A lower bound from overlapping impurity models for a C₁₁H₁₁ radical with one heptagon in the Hubbard model

The molecule is C₁₁H₁₁, with the SMILES [CH2]C(=C)C1=CC(=C)C=CC=C1. Its 11 carbons, numbered in that order, have one π orbital each, and the 11 bonds are 1–2–3, 4–5–6–7, 8–9–10–11, 2–4, 4–11 and 6–8. The Hamiltonian is H = −t Σ hᵢⱼ + U Σ nᵢ↑nᵢ↓, where hᵢⱼ = Σσ (c†ᵢσ cⱼσ + h.c.) hops along a bond. Here t = 1 and U = 3, so energies are in units of t.

We bound E₀, the lowest energy of this finite lattice model with 11 π electrons, by writing H as small impurity models plus free electrons.

Bounds are rounded outwards (lower ones down, upper ones up). Gaps and their percentages come from the printed numbers.

The Hückel levels are −2.227, −1.745, −1.414, −1, −0.211, 0, 0.431, 0.688, 1.414, 1.910 and 2.154, so 11 free electrons leave an open shell, with one in the orbital at 0. The best determinant found gives −6.070 and a Lanczos vector of spin 1/2 over 213,444 determinants gives E₀ ≤ −7.215. The difference, 1.145, serves as the correlation energy.

Let P be the spin-summed density matrix of free electrons at a temperature τ. For τ = 0.5, the best of seven tried for single atoms, the chemical potential is 0.01 and the occupations, each rounded from its full value, are 1.98, 1.94, 1.89, 1.77, 1.22, 1.01, 0.60, 0.41, 0.11, 0.04 and 0.03. In P, atom i is tied to just one other orbital, its bath fᵢ ∝ Σ Pᵢⱼcⱼ over j ≠ i. Since 3n↑n↓ = 1.5(n − 1)² + 1.5(n − 1), we take from H, for each atom, the two-orbital piece 1.5(nᵢ − 1)² − vΣσ(c†ᵢσfᵢσ + h.c.) + a(nᵢ − 1) + b(Σσ f†ᵢσfᵢσ − 1), with fᵢ normalized. What remains has no interaction, and the lowest energies of all the parts add up to a lower bound, although the fᵢ overlap. A piece's lowest energy is taken over all electron numbers. Below, fᵢ is row i of 100P, rounded and without its smallest entries, for the first of the equivalent atoms; v, a and b are tuned; and the slack is the piece's mean in the symmetry-averaged trial state less its bound.

atoms | fᵢ ∝ | v | a | b | energy ≥ | slack
1, 3 | 57c₂ − 8c₅ − 8c₁₁ | 0.28 | −0.19 | −0.13 | −0.1863 | 0.102
2 | 57c₁ + 57c₃ + 41c₄ − 6c₁₀ − 5c₆ | 0.91 | 0.12 | 0.05 | −1.2191 | 0.118
4 | 53c₅ + 51c₁₁ + 41c₂ − 9c₇ − 8c₉ − 7c₈ | 0.57 | −0.1 | −0.11 | −0.6146 | 0.128
5 | 53c₄ + 49c₆ − 9c₁₀ − 8c₁ − 8c₃ − 8c₉ | 0.43 | −0.19 | −0.15 | −0.3913 | 0.120
6 | 58c₇ + 49c₅ + 48c₈ − 7c₁₀ − 7c₁₁ − 5c₂ | 0.78 | −0.16 | −0.22 | −0.9814 | 0.122
7 | 58c₆ − 10c₉ − 9c₄ | 0.32 | −0.16 | −0.1 | −0.2362 | 0.074
8 | 58c₉ + 48c₆ − 10c₁₁ − 7c₄ | 0.44 | −0.17 | −0.19 | −0.4063 | 0.104
9 | 58c₈ + 55c₁₀ − 10c₇ − 8c₄ − 8c₅ | 0.52 | −0.11 | −0.12 | −0.5323 | 0.096
10 | 57c₁₁ + 55c₉ − 9c₅ − 7c₆ − 6c₂ | 0.54 | −0.19 | −0.17 | −0.5650 | 0.108
11 | 57c₁₀ + 51c₄ − 10c₈ − 8c₁ − 8c₃ − 7c₆ | 0.47 | −0.15 | −0.12 | −0.4527 | 0.106

The 11 pieces add up to at least −5.7715. H's one-body matrix less theirs has eigenvalues e = −0.623, −0.081, 0.187, 0.190 (twice), 0.193, 0.197, 0.199, 0.356, 0.984 and 1.088, and the remainder is Σ e(n − 1) over those orbitals. With 11 electrons Σ e(n − 1) is at least −2.961, so E₀ ≥ −2.961 − 5.7715 = −8.7325. The 11 pieces' slacks add up to 1.180, which is 78% of the 1.5175 between this and the upper bound.

With P unrounded, τ sets how far the baths reach. A piece can also be a bond with its baths (orthogonalized to it and each other), any one-body terms and tuned shares of U. Each bound is found and verified in about 0.2 s for atoms and 1 s for bonds, and gaps are shares of the correlation energy.

τ | neighbours' share of Σ Pᵢⱼ², i ≠ j | E₀ ≥ from 11 atoms | gap | E₀ ≥ from 11 bonds | gap
0.1 | 86% | −9.247 | 177% | −7.970 | 66%
0.2 | 90% | −8.962 | 153% | −7.921 | 62%
0.3 | 93% | −8.784 | 137% | −7.881 | 58%
0.5 | 97% | −8.710 | 131% | −7.800 | 51%
0.7 | 99% | −8.743 | 133% | −7.741 | 46%
1 | 99% | −8.841 | 142% | −7.723 | 44%
2 | 99.9% | −9.013 | 157% | −7.827 | 53%

At τ = 1, the 14 connected triples with their baths (up to six orbitals, 36 s) give E₀ ≥ −7.482, a gap of 23%. Without baths, the bounds and gaps are −13.107 (515%) for atoms, −11.136 (342%) for bonds, −9.249 (178%) for triples and −7.952 (64%) for connected sets of four. At best, −7.482 ≤ E₀ ≤ −7.215. At other U, the best of those temperatures give:

U | best determinant | E₀ ≤ | τ | E₀ ≥ from atoms | gap | τ | E₀ ≥ from bonds | gap
0.5 | −11.8755 | −11.9246 | 0.1 | −12.1213 | 401% | 0.1 | −11.9671 | 87%
1 | −10.568 | −10.764 | 0.2 | −11.239 | 242% | 0.1 | −10.898 | 68%
2 | −8.058 | −8.777 | 0.3 | −9.807 | 143% | 0.7 | −9.165 | 54%
4 | −4.747 | −6.020 | 1 | −7.756 | 136% | 1 | −6.565 | 43%
8 | −2.468 | −3.446 | 2 | −4.975 | 156% | 2 | −3.898 | 46%